O(2) quantum rotors on the dimerized chain

Each site of the infinite dimerized chain (odd and even bonds alternate) has a unit vector n with 2 components, whose squared angular momentum L² has levels l². A site has 1 odd bond and 1 even bond.
H = ½ Σ L_i² − 2 Σ_odd n_i·n_j − 4 Σ_even n_i·n_j.
Bound the ground-state energy per site, e.

Bounds are rounded outwards (lower ones down, upper ones up). Gaps come from the printed bounds.

Write the coupling as −3n·γn, where the matrix γ has 1/3 on odd bonds and 2/3 on even bonds. Then −1 ≤ γ ≤ 1, and dropping L² gives e ≥ −3. Next give each bond the share |γ_ij| of its ends' kinetic energy. Its ground state is rotation invariant, and there it is |γ_ij| times the pendulum L² − 6 cos θ, with cos θ = n_i·n_j, which is tridiagonal on the zonal harmonics C_l, since cos θ C_l = ½(C_(l+1) + C_|l−1|). Its off-diagonal entries are negative, so putting any positive numbers in place of the C_l bounds it by the least ratio of a row's value to its C_l. Successive ratios C_l/C_(l−1) = 0.722, 0.394, 0.235, 0.174, 1, 1, … give at least −4.338. The shares add up to ½ per site, so e ≥ −2.169.

Completing a square gives L_i² ≥ div F_i − F_i² for any tangent field F_i. For a matrix B = b(γ), let F_i be the part of (Bn)_i tangent to the sphere, and s = n_i·(Bn)_i. Then L_i² ≥ B_ii − s + s² − (Bn)_i², and s² − s ≥ −1/4. What is left of H is a quadratic form in unit vectors, which its extreme eigenvalue bounds, so
e ≥ ½ tr b − 1/8 − ½ max(b² + 6γ),
with the trace taken per site and the maximum over −1 ≤ γ ≤ 1. Closed walks, with steps u = 1/3 and v = 2/3, give tr γ² = u² + v² = 5/9, tr γ⁴ = u⁴ + 4u²v² + v⁴ = 11/27 and tr γ⁶ = u⁶ + 9u⁴v² + 9u²v⁴ + v⁶ = 245/729, while tr γ = tr γ³ = tr γ⁵ = 0.
b = 1.86 − 1.61γ has tr b = 1.86 and b² + 6γ = 3.4596 + 0.0108γ + 2.5921γ² ≤ 6.063, so e ≥ −2.227.
b = 2.35 − 1.59γ − 0.56γ² has tr b ≈ 2.03889 and b² + 6γ = 5.5225 − 1.473γ − 0.1039γ² + 1.7808γ³ + 0.3136γ⁴ ≤ 6.04, so e ≥ −2.126.
b = 2.45 − 1.22γ − 0.65γ² − 0.44γ³ has tr b ≈ 2.08889 and b² + 6γ = 6.0025 + 0.022γ − 1.6966γ² − 0.57γ³ + 1.4961γ⁴ + 0.572γ⁵ + 0.1936γ⁶ ≤ 6.02, so e ≥ −2.091.
The spherical model's b = √(6 − 6γ) has tr b ≥ 2.1813 by Gauss quadrature, so e ≥ −2.035, which is the spin-wave energy less 1/8.

From above, independent rotors with |ψ|² = exp(κ cos θ) have ⟨cos θ⟩ = m(κ) = I₁(κ)/I₀(κ) and energy (1/8)κm − 3m². At κ = 4.9, m = 0.8910 and e ≤ −1.835. The bound from a Jastrow state, |ψ|² = exp(−0.92 × potential energy), is only −1.824. If |ψ|² is the distribution of the directions of correlated Gaussian vectors, the bound is only −1.386.

The table collects the lower bounds, by the degree of b. Gaps to −1.835 are relative to the best trial state's zero-point energy, −1.835 + 3 = 1.165.
method | e ≥ | gap | seconds
single bonds | −2.169 | 29% | –
degree 1 | −2.227 | 34% | 0.004
degree 2 | −2.126 | 25% | 0.008
degree 3 | −2.091 | 22% | 0.01
degree 5 | −2.054 | 19% | 0.02
degree 8 | −2.044 | 18% | 0.09
square root | −2.035 | 17% | 0.1
So −2.035 ≤ e ≤ −1.835. Second-order perturbation theory gives −(1/2 × 4 + 1/2 × 16)/2 ≈ −5.000, below the proved floor. Spin waves give −3 + 1/2 × 2.181 ≈ −1.91, which isn't excluded.

With N components, the coupling scaled as N(N − 1), and the better lower bound's gap relative to the size of the upper bound:
N | factor | e ≥ (bonds) | e ≥ (square root) | e ≤ | state | gap
3 | 3 | −6.26 | −5.73 | −5.27 | Jastrow | 8.7%
5 | 10 | −20.31 | −18.21 | −17.07 | Jastrow | 6.7%
9 | 36 | −71.89 | −63.65 | −60.27 | Jastrow | 5.6%
16 | 120 | −237.55 | −208.92 | −200.79 | Gaussian | 4.0%
32 | 496 | −976.40 | −855.14 | −838.33 | Gaussian | 2.0%